First hole band in a continuum model of alternately twisted trilayer MoS₂ at 3°, with a 40 meV bias

Take a moiré period of 6.0 nm and a mass of 0.55 mₑ, rounded so that a wave p = (h, j), in reciprocal vectors 60° apart, costs 101|p|² = 101(h² + hj + j²) meV. Summing over g = (1, 0), (−1, 1), (0, −1), and with illustrative couplings, one valley's holes see −10 Σ cos(g·r + 108°) + 20 in layer 1, −20 Σ cos(g·r − 108°) in layer 2 and −10 Σ cos(g·r + 108°) − 20 in layer 3. Tunnelling out of layer 2 multiplies by −9 Σ exp(iq·r), over q = (−1/3, −1/3), (2/3, −1/3), (−1/3, 2/3). Bloch vector k has p = k + G + K in layers 1 and 3 and k + G − K in layer 2, with K = (1/3, 1/3). G is any reciprocal vector. With bands E₁(k) ≤ E₂(k) ≤ …, bound the first one's width W and the gap Δ = min E₂ − max E₁, and test whether the band is topological.

Bounds not marked as approximate are rounded outwards (lower ones down, upper ones up), scaled squared distances up and margins down. Percentages and bounds on W and Δ come from the printed numbers.

The potential is at least −58.7 and the tunnelling at most 38.2 in norm, so H ≥ 101|p|² − 96.9. Using that on the waves beyond a cutoff, in the Schur complement, gives a lower matrix to set against Ritz's. At Γ and ±K, combine each wave with its turns by 120°, which takes (1, 0) to (−1, 1), and by 240°, weighted by 1, ωᵐ and ω²ᵐ, with ω = exp(2πi/3). H conserves this rotation index m, and the waves with |p|² ≤ 1/3 give these small matrices:

k | m | layer: diagonal entry | size of coupling | lowest level ≤ | with more waves
Γ | 0 | 1: 101/3 + 20 − 10 cos 108° ≈ 56.76; 2: 101/3 − 20 cos 108° ≈ 39.85; 3: 101/3 − 20 − 10 cos 108° ≈ 16.76 | 18, 18 | 5.3 | [4.5, 4.6]
Γ | 1 | 1: 101/3 + 20 − 10 cos 228° ≈ 60.36; 2: 101/3 − 20 cos 228° ≈ 47.05; 3: 101/3 − 20 − 10 cos 228° ≈ 20.36 | 9, 9 | 17.5 | [14.5, 14.6]
Γ | 2 | 1: 101/3 + 20 − 10 cos 348° ≈ 43.89; 2: 101/3 − 20 cos 348° ≈ 14.10; 3: 101/3 − 20 − 10 cos 348° ≈ 3.89 | 9, 9 | −1.8 | [−2.5, −2.4]
K | 0 | 1: 101/3 + 20 − 10 cos 108° ≈ 56.76; 2: 0; 3: 101/3 − 20 − 10 cos 108° ≈ 16.76 | 9√3, 9√3 | −11.9 | [−15.9, −15.8]
K | 1 | 1: 101/3 + 20 − 10 cos 348° ≈ 43.89; 3: 101/3 − 20 − 10 cos 348° ≈ 3.89 | 0 | 3.9 | [1.3, 1.4]
K | 2 | 1: 101/3 + 20 − 10 cos 228° ≈ 60.36; 3: 101/3 − 20 − 10 cos 228° ≈ 20.36 | 0 | 20.4 | [17.2, 17.3]
−K | 0 | 1: 20; 2: 101/3 − 20 cos 108° ≈ 39.85; 3: −20 | 9√3, 9√3 | −24.1 | [−25.5, −25.4]
−K | 1 | 2: 101/3 − 20 cos 348° ≈ 14.104 | – | 14.2 | [7.0, 7.1]
−K | 2 | 2: 101/3 − 20 cos 228° ≈ 47.05 | – | 47.1 | [37.2, 37.3]

In the whole zone |k| ≤ 1/√3, and one lower matrix serves for all levels below 9 if the omitted waves lie higher:

waves | omitted waves at least | upper − lower for E₁ and E₂ at the corners
36 | 101(√(13/3) − 1/√3)² − 96.9 ≈ 132 | up to about 0.63
63 | 101(√(19/3) − 1/√3)² − 96.9 ≈ 283 | up to about 0.011

The rotations and a mirror with complex conjugation leave 1/6 of the zone, a triangle with corners Γ = (0, 0), K′ = (2/3, −1/3) and K = (1/3, 1/3) (K′ is equivalent to −K). Cut it into cells, and let μ ≤ E₁ be the lower matrix's least eigenvalue. For any point c, μ − 101|k − c|² is concave in k, so its least value at the corners bounds the whole cell. With rounded entries, four triangles give E₁ ≥ −25.7:

corners | μ there | c | 101 × squared distance to c | least difference
Γ, (1/3, −1/6), K | −2.5, −18.2, −15.9 | (0.33, 0.06) | 13.4, 5.2, 7.7 | −23.6
(1/3, −1/6), (1/2, −1/4), (1/2, 0) | −18.2, −23.7, −19.1 | (0.5, −0.22) | 2.2, 0.1, 4.9 | −24.0
(1/3, −1/6), (1/2, 0), K | −18.2, −19.1, −15.9 | (0.33, 0.06) | 5.2, 2.3, 7.7 | −23.6
(1/2, −1/4), K′, (1/2, 0) | −23.7, −25.5, −19.1 | (0.65, −0.29) | 1.9, 0.2, 6.4 | −25.7

From above, freeze each cell's lowest state at its centre. Its energy is convex in k, so the corners prove E₁ ≤ 2.1:

corners | frozen state's energy there
Γ, (1/3, −1/6), (1/6, 1/6) | 2.1, −15.1, −6.9
(1/6, 1/6), (1/3, −1/6), K | −10.2, −8.5, −9.1
(1/3, −1/6), (1/2, 0), K | −13.6, −18.5, −4.2
(1/3, −1/6), K′, (1/2, 0) | −17.7, −25.0, −18.0

E₂ is bounded from below like E₁, after adding to the lower matrix a large multiple of the projector on the centre's lowest state, which has rank one. Conversely, E₁ ≤ −25.4990 at −K, E₁ ≥ −2.4959 at Γ and E₂ ≤ −4.0570 at (11/24, 1/12), found by the bisection below, so Δ ≤ −1.5611 and W ≥ 23.0031. The slack is the distance to that, as a share of it. Now bisect the worst cell repeatedly, each half keeping its parent's bound if that is better. Here the corner values and distances aren't rounded.

triangles, at most | min E₁ ≥ | max E₁ ≤ | min E₂ ≥ | W ≤ | slack | time
4 | −25.7 | 2.1 | −8.6 | 27.8 | 21% | 0.1 s
16 | −25.4993 | −2.4915 | −4.2957 | 23.0078 | 0.020% | 0.5 s
64 | −25.4993 | −2.4915 | −4.0617 | 23.0078 | 0.020% | 1.2 s

So 23.0031 ≤ W ≤ 23.0078 and −1.5702 ≤ Δ ≤ −1.5611 meV. The bands overlap in energy, so these bounds don't show that band 1 is separate, or decide its Chern number.

As the tunnelling varies from its 9 meV, these are the lowest state's m and the least margin by which it lies below the next:

tunnelling | Γ | K | −K
2 | 2, by 7.5 | 0, by 9.9 | 0, by 31
5 | 2, by 9.7 | 0, by 12 | 0, by 31
12 | 2, by 2.8 | 0, by 21 | 0, by 33
30 | 0, by 24 | 0, by 50 | 0, by 50

So bands 1 and 2 touch at Γ between 12 and 30.